Staging in an intercalation compound, with V₂, V₃, V₄ and μ

Each gallery of an infinite layered host is empty or full, n = 0 or 1, and full galleries must be at least 2 apart. The energy is the sum over i of w = V₂nᵢ₋₂nᵢ + V₃nᵢ₋₃nᵢ + V₄nᵢ₋₄nᵢ − μnᵢ. Bound the least energy per gallery, E₀, over all sequences, for (V₂, V₃, V₄, μ) = (1, 1, 2, 1), (1, −1, −1, 2) and (−1, 4, −4, 14).

A sequence is a walk v → v′ on 8 states, the last four symbols, and w(x) is the cost of appending x, with × if that is forbidden. For any function u, u(v′) − u(v) telescopes, so E₀ ≥ min [w + u(v′) − u(v)] over all steps. Any cycle's mean cost is an upper bound, and the best u reaches the minimum mean cycle.

For (1, 1, 2, 1), no step is cheaper than appending 1 to 0000, so E₀ ≥ −1. Howard's policy iteration chooses one step p from each state, at first the cheapest. It keeps the best cycle, reroutes the states that miss it, and solves u(v) = w − (cycle mean) + u(v′) along p. The next round takes the steps of least w + u(v′). The table gives each round's p, after rerouting, and its u.

v | w(0) | w(1) | p₁ | u₁
0000 | 0 | −1 | 1 | 0
0001 | 0 | × | 0 | 4/5
0010 | 0 | 0 | 0 | 3/5
0100 | 0 | 0 | 0 | 2/5
0101 | 0 | × | 0 | 4/5
1000 | 0 | 1 | 0 | 1/5
1001 | 0 | × | 0 | 4/5
1010 | 0 | 2 | 0 | 3/5

Round 1: repeating (10000) gives E₀ ≤ −1/5. Take u = u₁. Then no excess Δ = w + u(v′) − u(v) + 1/5 is negative:

v | u | Δ(0) | Δ(1)
0000 | 0 | 1/5 | 0
0001 | 4/5 | 0 | ×
0010 | 3/5 | 0 | 2/5
0100 | 2/5 | 0 | 3/5
0101 | 4/5 | 0 | ×
1000 | 1/5 | 0 | 9/5
1001 | 4/5 | 0 | ×
1010 | 3/5 | 0 | 12/5

Δ vanishes along 0001 → 0010 → 0100 → 1000 → 0000 → 0001, which repeats (00001), which is stage 5, so E₀ = −μ/5 = −1/5. No other cycle ties. A cheapest fault, …(00001) 000001 (00001)…, pays 1/5 on 0000 → 0000. Now vary μ alone. As E₀ is concave, certificates at the crossings and limits (not shown) prove the whole table.

a ground state | E₀ | range
(0) | 0 | μ ≤ 0
(00001) | −μ/5 | 0 ≤ μ ≤ 5/3
(0000101) | (1 − 2μ)/7 | 5/3 ≤ μ ≤ 9/4
(00101) | (2 − 2μ)/5 | 9/4 ≤ μ ≤ 11
(01) | (3 − μ)/2 | μ ≥ 11

For (1, −1, −1, 2), no step is cheaper than appending 1 to 0100, so E₀ ≥ −1 − 2 = −3.

v | w(0) | w(1) | p₁ | u₁
0000 | 0 | −2 | 1 | 0
0001 | 0 | × | 0 | 1
0010 | 0 | −1 | 1 | 0
0100 | 0 | −3 | 1 | −1
0101 | 0 | × | 0 | 0
1000 | 0 | −3 | 1 | −1
1001 | 0 | × | 0 | 1
1010 | 0 | −2 | 1 | −1

Round 1: repeating (01) gives E₀ ≤ −1. Take u = u₁. Then no excess Δ = w + u(v′) − u(v) + 1 is negative:

v | u | Δ(0) | Δ(1)
0000 | 0 | 1 | 0
0001 | 1 | 0 | ×
0010 | 0 | 0 | 0
0100 | −1 | 1 | 0
0101 | 0 | 0 | ×
1000 | −1 | 2 | 0
1001 | 1 | 0 | ×
1010 | −1 | 1 | 0

Δ vanishes along 0101 → 1010 → 0101, which repeats (01), which is stage 2, so E₀ = (V₂ + V₄ − μ)/2 = −1. The only other such cycle, (001), shares no state with it, so there is no residual entropy. Now vary μ alone.

a ground state | E₀ | range
(0) | 0 | μ ≤ −1
(001) | (−1 − μ)/3 | −1 ≤ μ ≤ 2
(01) | −μ/2 | μ ≥ 2

For (−1, 4, −4, 14), no step is cheaper than appending 1 to 1010, so E₀ ≥ −1 − 4 − 14 = −19.

v | w(0) | w(1) | p₁ | u₁
0000 | 0 | −14 | 1 | −1/2
0001 | 0 | × | 0 | 4
0010 | 0 | −15 | 1 | −11/2
0100 | 0 | −10 | 1 | 7/2
0101 | 0 | × | 0 | 0
1000 | 0 | −18 | 1 | −9/2
1001 | 0 | × | 0 | 4
1010 | 0 | −19 | 1 | −19/2

Round 1: repeating (01) gives E₀ ≤ −19/2. Take u = u₁. Then no excess Δ = w + u(v′) − u(v) + 19/2 is negative:

v | u | Δ(0) | Δ(1)
0000 | −1/2 | 19/2 | 0
0001 | 4 | 0 | ×
0010 | −11/2 | 37/2 | 0
0100 | 7/2 | 3/2 | 0
0101 | 0 | 0 | ×
1000 | −9/2 | 27/2 | 0
1001 | 4 | 0 | ×
1010 | −19/2 | 45/2 | 0

Δ vanishes along 0101 → 1010 → 0101, which repeats (01), which is stage 2, so E₀ = (V₂ + V₄ − μ)/2 = −19/2. No other cycle ties. A cheapest fault, …(01) 00101 (01)…, pays 45/2 on 1010 → 0100. Now vary μ alone.

a ground state | E₀ | range
(0) | 0 | μ ≤ −5
(01) | (−5 − μ)/2 | μ ≥ −5